Closed-walk bounds for the Γ-matrix Kitaev model on the doubly decorated diamond lattice, K = (1, 1)

Spins 3/2, each with five anticommuting Hermitian matrices Γ that square to 1, sit on the infinite diamond lattice with two extra sites in a row on every bond. Its 3D cell has ten sites (A1, A2, B1 to B8), and B3(0,−1,0) is B3 shifted by (0,−1,0) cells. Each cell's twelve bonds form two symmetry classes:
class 1, K₁ = 1: A1–B1, A1–B2, A1–B5, A1–B7, A2–B3(0,−1,0), A2–B4, A2–B6, A2–B8 (making four-arm stars)
class 2, K₂ = 1: B1–B3, B2–B4, B5–B6(1,0,0), B7–B8(0,0,−1) (making dimers)
A site uses a different Γ for each of its bonds in H = Σ K ΓᵢΓⱼ. Bound the ground-state energy per site, e, without assuming a flux sector.

Bounds are rounded outwards (lower ones down, upper ones up). Gaps come from the printed bounds.

Kitaev's mapping turns H into free Majorana fermions with conserved bond signs uᵢⱼ = −uⱼᵢ = ±1. For the best signs, e = −⟨|ε|⟩/2, averaged over the eigenvalues ε of Mᵢⱼ = iKuᵢⱼ. Row sums show |ε| ≤ 4. The moments μₙ = ⟨εⁿ⟩ count closed walks, and odd loops cancel against their reverses. Let w₁ be the mean product of iu around these loops, from −1 (π flux) to 1:
w₁: A1–B1–B3–A2(0,1,0)–B4(0,1,0)–B2(0,1,0)–A1(0,1,0)–B5(0,1,0)–B6(1,1,0)–A2(1,1,0)–B3(1,0,0)–B1(1,0,0)–A1(1,0,0)–B2(1,0,0)–B4(1,0,0)–A2(1,0,0)–B6(1,0,0)–B5, four 18-site loops a cell
With ΣK² = 4 at A1 and 2 at B1,
  μ₂ = 12/5
  μ₄ = 52/5
  μ₆ = 264/5
  μ₈ = 1412/5
  μ₁₀ = 7752/5
  μ₁₂ = 43336/5
  μ₁₄ = 245712/5
  μ₁₆ = 1409252/5
  μ₁₈ = 8159448/5 + (72/5)w₁
  μ₂₀ = 47616952/5 + 480w₁

Cauchy–Schwarz gives e ≥ −√μ₂/2 ≥ −0.7746. An even polynomial that touches t = |ε| from above at 1 and 5/2 uses more:
  1475 + 2211t² − 272t⁴ + 16t⁶ − 3430t = (t − 1)²(2t − 5)²(59 + 28t + 4t²) ≥ 0.
Averaging gives 3430⟨|ε|⟩ ≤ 23987/5 for any flux. So e ≥ −23987/34300 > −0.6994.

For a trial sector, take u = 1 along each bond as listed, but −1 on A1–B2 and A2–B8, repeated in every cell. Then w₁ = 1, and this sector has μ₄ = 52/5 and μ₆ = 264/5. Hölder's inequality gives e ≤ −√(μ₂³/μ₄)/2 ≤ −0.5764, and polynomials under |ε| of degree 8, 12, 16, 20 and 32 give −0.6478, −0.6672, −0.6696, −0.6728 and −0.6769. An uncertified band sum is −0.6790.

Any even polynomial above |ε| on [0, 4] bounds e from below once every loop is given its worst flux. A linear program picks one of each degree, and Sturm's theorem checks it. The last two columns describe the uncertified optimum.
degree | loop types | e ≥ | relative gap to −0.6769 | touches at t | w₁
2 | 0 | −0.7746 | 14% | 1.5 | –
4 | 0 | −0.7489 | 11% | 1.4, 4.0 | –
6 | 0 | −0.6958 | 2.8% | 0.9, 2.3 | –
8 | 0 | −0.6941 | 2.5% | 0.9, 2.3, 4.0 | –
10 | 0 | −0.6885 | 1.7% | 0.7, 1.8, 2.4 | –
12 | 0 | −0.6880 | 1.6% | 0.7, 1.7, 2.4, 4.0 | –
14 | 0 | −0.6833 | 0.95% | 0.5, 1.1, 2.1, 2.4 | –
16 | 0 | −0.6828 | 0.87% | 0.5, 1.1, 2.1, 2.4 | –
18 | 1 | −0.6808 | 0.58% | 0.3, 1.0, 1.9, 2.3, 2.5 | 1
20 | 1 | −0.6807 | 0.56% | 0.3, 1.0, 1.9, 2.3, 2.5 | 1

The best lower bound is the table's entry for degree 20, from a separate polynomial that isn't printed. So −0.6807 ≤ e ≤ −0.6769. The 0.0038 between the bounds is too wide for this energy argument to fix the sign of w₁.